Handy–Bessis bounds for the well x⁴ + 0.1x³ − 0.5x² + 8x

A particle on the whole line has H = p² + V, with V = x⁴ + 0.1x³ − 0.5x² + 8x and ħ = 2m = 1. Bound the lowest level, E₀.

Bounds, including derived ones, are rounded outwards (lower ones down, upper ones up). Widths come from the printed numbers.

The lowest state has no node, so μₜ = ∫xᵗψ dx are the moments of a positive measure. For a test function h, (H − E)h = R with
  R = −h″ + (x⁴ + 0.1x³ − 0.5x² + 8x − E)h.
At E = E₀, ∫Rψ dx = 0. Taking h = xᵗ gives
  μₜ₊₄ + 0.1μₜ₊₃ − 0.5μₜ₊₂ + 8μₜ₊₁ − Eμₜ − t(t − 1)μₜ₋₂ = 0
With μ₀ = 1, in terms of E, μ₁, μ₂ and μ₃,
  μ₄ = E − 8μ₁ + 0.5μ₂ − 0.1μ₃
  μ₅ = −0.1E + 0.8μ₁ + Eμ₁ − 8.05μ₂ + 0.51μ₃
  μ₆ = 2 + 0.51E − 4.08μ₁ − 0.1Eμ₁ + 1.055μ₂ + Eμ₂ − 8.101μ₃
  μ₇ = (−2000 − 81010E + 708080μ₁ + 5100Eμ₁ − 81305μ₂ − 1000Eμ₂ + 18651μ₃ + 10000Eμ₃)/10000

Their Hankel matrix must be positive. For instance,
  μ₂μ₄ − μ₃² = Eμ₂ − 8μ₁μ₂ + 0.5μ₂² − 0.1μ₂μ₃ − μ₃² ≥ 0
Where that fails, some h has R > 0, which the integral above forbids at E₀. At E = −7.4,
  h = x⁴ + 5x³ + 6x² + 3
  h″ = 12x² + 30x + 12
  R = x⁸ + 5.1x⁷ + 6x⁶ + 6.1x⁵ + 47.4x⁴ + 85.3x³ + 30.9x² − 6x + 10.2
R is positive, with minimum 0.50 at x ≈ −1.36. As h > 0 too, the local energy E + R/h exceeds E, and E₀ > −7.4 (Barta).
At E = −4.6,
  h = x⁸ − 20x⁶ − 10x⁵ + 120x⁴ + 120x³ − 20x² + 110x + 9
  h″ = 56x⁶ − 600x⁴ − 200x³ + 1440x² + 720x − 40
  R = x¹² + 0.1x¹¹ − 20.5x¹⁰ − 4x⁹ + 133.6x⁸ − 23x⁷ − 296x⁶ + 962x⁵ + 2142x⁴ + 537.9x³ − 656.5x² − 142x + 81.4
R is positive, with minimum 1.5 at x ≈ −0.685. Here h changes sign at x ≈ −2.20 and −0.0801. Kept only where h < 0, so that hR < 0, the test function is a trial state of energy below E, so E₀ < −4.6.
The table has the best bounds found as more moments are used, each with an exactly checked h. Diagonalization guides the search for E. The interval's width is relative to the first excitation energy, E₁ − E₀ ≈ 5.57.

moments up to | matrix size | E₀ | width | seconds
x⁴ | 3 | ≥ −8.7 | — | 0.01
x⁶ | 4 | ≥ −8.7 | — | 0.02
x⁸ | 5 | ≥ −6.9 | — | 0.02
x¹⁰ | 6 | [−6.6, −3.3] | 0.59 | 0.02
x¹² | 7 | [−6.2, −4.8] | 0.25 | 0.03
x¹⁴ | 8 | [−5.75, −5.13] | 0.11 | 0.03
x¹⁶ | 9 | [−5.74, −5.50] | 0.043 | 0.04
x²⁰ | 11 | [−5.601, −5.558] | 0.0077 | 0.08
x²⁴ | 13 | [−5.5807, −5.5739] | 0.0012 | 0.1
x²⁸ | 15 | [−5.57910, −5.5780] | 2.0×10⁻⁴ | 0.1
x³² | 17 | [−5.57882, −5.578671] | 2.7×10⁻⁵ | 0.2
x⁴⁰ | 21 | [−5.5787211, −5.5787183] | 5.0×10⁻⁷ | 0.3

Any positive factor may multiply both the measure and the test function, which changes the recursion. With moments up to x¹⁶, and factors scaled to the diagonalized state's size:

factor | E₀ | width
exp(−0.06x²) | [−5.71, −5.51] | 0.036
exp(−0.15x²) | [−5.66, −5.51] | 0.027
exp(−0.4x²) | [−5.594, −5.531] | 0.011

With the factor exp(−0.4x²),
  R = −h″ + 1.6xh′ + (x⁴ + 0.1x³ − 1.14x² + 8x + 0.8 − E)h
  μₜ₊₄ + 0.1μₜ₊₃ − 1.14μₜ₊₂ + 8μₜ₊₁ + [0.8(2t + 1) − E]μₜ − t(t − 1)μₜ₋₂ = 0
At E = −6,
  h = x⁶ + 5x⁵ + 7x⁴ + 3.6x³ + 5.2x² + 0.8x + 2
  h′ = 6x⁵ + 25x⁴ + 28x³ + 10.8x² + 10.4x + 0.8
  h″ = 30x⁴ + 100x³ + 84x² + 21.6x + 10.4
  R = x¹⁰ + 5.1x⁹ + 6.36x⁸ + 6.6x⁷ + 53.98x⁶ + 127.216x⁵ + 87.352x⁴ − 17.352x³ − 27.88x² + 1.12x + 3.2
R is positive, with minimum 0.048 at x ≈ −0.569. Also h > 0, so E₀ > −6.
At E = −5.2,
  h = x⁸ + 8x⁷ + 20x⁶ + 14x⁵ + 4x⁴ + 17x³ + x² + 19x + 1.5
  h′ = 8x⁷ + 56x⁶ + 120x⁵ + 70x⁴ + 16x³ + 51x² + 2x + 19
  h″ = 56x⁶ + 336x⁵ + 600x⁴ + 280x³ + 48x² + 102x + 2
  R = x¹² + 8.1x¹¹ + 19.66x¹⁰ + 14.88x⁹ + 65.4x⁸ + 299.04x⁷ + 366.14x⁶ − 108.28x⁵ − 412.14x⁴ − 109.91x³ + 111.49x² + 54.4x + 7
R is positive, with minimum 0.27 at x ≈ −0.972. Here h changes sign at x ≈ −2.42 and −0.0788, so E₀ < −5.2.

moments up to | E₀ with this factor | width | seconds
x⁴ | ≥ −9.1 | — | 0.02
x⁶ | [−7.2, 4.0] | 2.0 | 0.03
x⁸ | [−7.1, −4.3] | 0.50 | 0.03
x¹⁰ | [−5.95, −4.3] | 0.30 | 0.03
x¹² | [−5.79, −5.30] | 0.088 | 0.03
x¹⁴ | [−5.70, −5.52] | 0.032 | 0.03
x¹⁶ | [−5.594, −5.531] | 0.011 | 0.05
x²⁰ | [−5.5831, −5.5758] | 0.0013 | 0.07
x²⁴ | [−5.5793, −5.57850] | 1.4×10⁻⁴ | 0.1
x²⁸ | [−5.578748, −5.57866] | 1.6×10⁻⁵ | 0.2
x³² | [−5.5787228, −5.578713] | 1.8×10⁻⁶ | 0.2
x⁴⁰ | [−5.57872000, −5.57871990] | 1.8×10⁻⁸ | 0.3

Let E* be the lowest level for V = x⁴ + 0.1x³ − 0.25x² + 8x. With test functions exp(−0.4x²) h,
  R = −h″ + 1.6xh′ + (x⁴ + 0.1x³ − 0.89x² + 8x + 0.8 − E)h
  μₜ₊₄ + 0.1μₜ₊₃ − 0.89μₜ₊₂ + 8μₜ₊₁ + [0.8(2t + 1) − E]μₜ − t(t − 1)μₜ₋₂ = 0
  μ₄ = −0.8 + E − 8μ₁ + 0.89μ₂ − 0.1μ₃
  μ₅ = 0.08 − 0.1E − 1.6μ₁ + Eμ₁ − 8.089μ₂ + 0.9μ₃
  μ₆ = 1.28 + 0.9E − 6.96μ₁ − 0.1Eμ₁ − 2.399μ₂ + Eμ₂ − 8.179μ₃
At E = −7,
  h = x² + 0.5
  h′ = 2x
  h″ = 2
  R = x⁶ + 0.1x⁵ − 0.39x⁴ + 8.05x³ + 10.555x² + 4x + 1.9
R is positive, with minimum 0.19 at x ≈ −1.30. Also h > 0, so E* > −7.
At E = −3.5,
  h = x⁴ + x³ − 2x² + 1.5x
  h′ = 4x³ + 3x² − 4x + 1.5
  h″ = 12x² + 6x − 4
  R = x⁸ + 1.1x⁷ − 2.79x⁶ + 8.41x⁵ + 20.63x⁴ − 8.235x³ − 15x² + 2.85x + 4
R is positive, with minimum 0.53 at x ≈ −0.624. Here h changes sign at x ≈ −2.21 and 0, so E* < −3.5.
Moments up to x⁴⁰ put E* in [−5.17436043, −5.17436034], and E* − E₀ in [0.40435947, 0.40435966].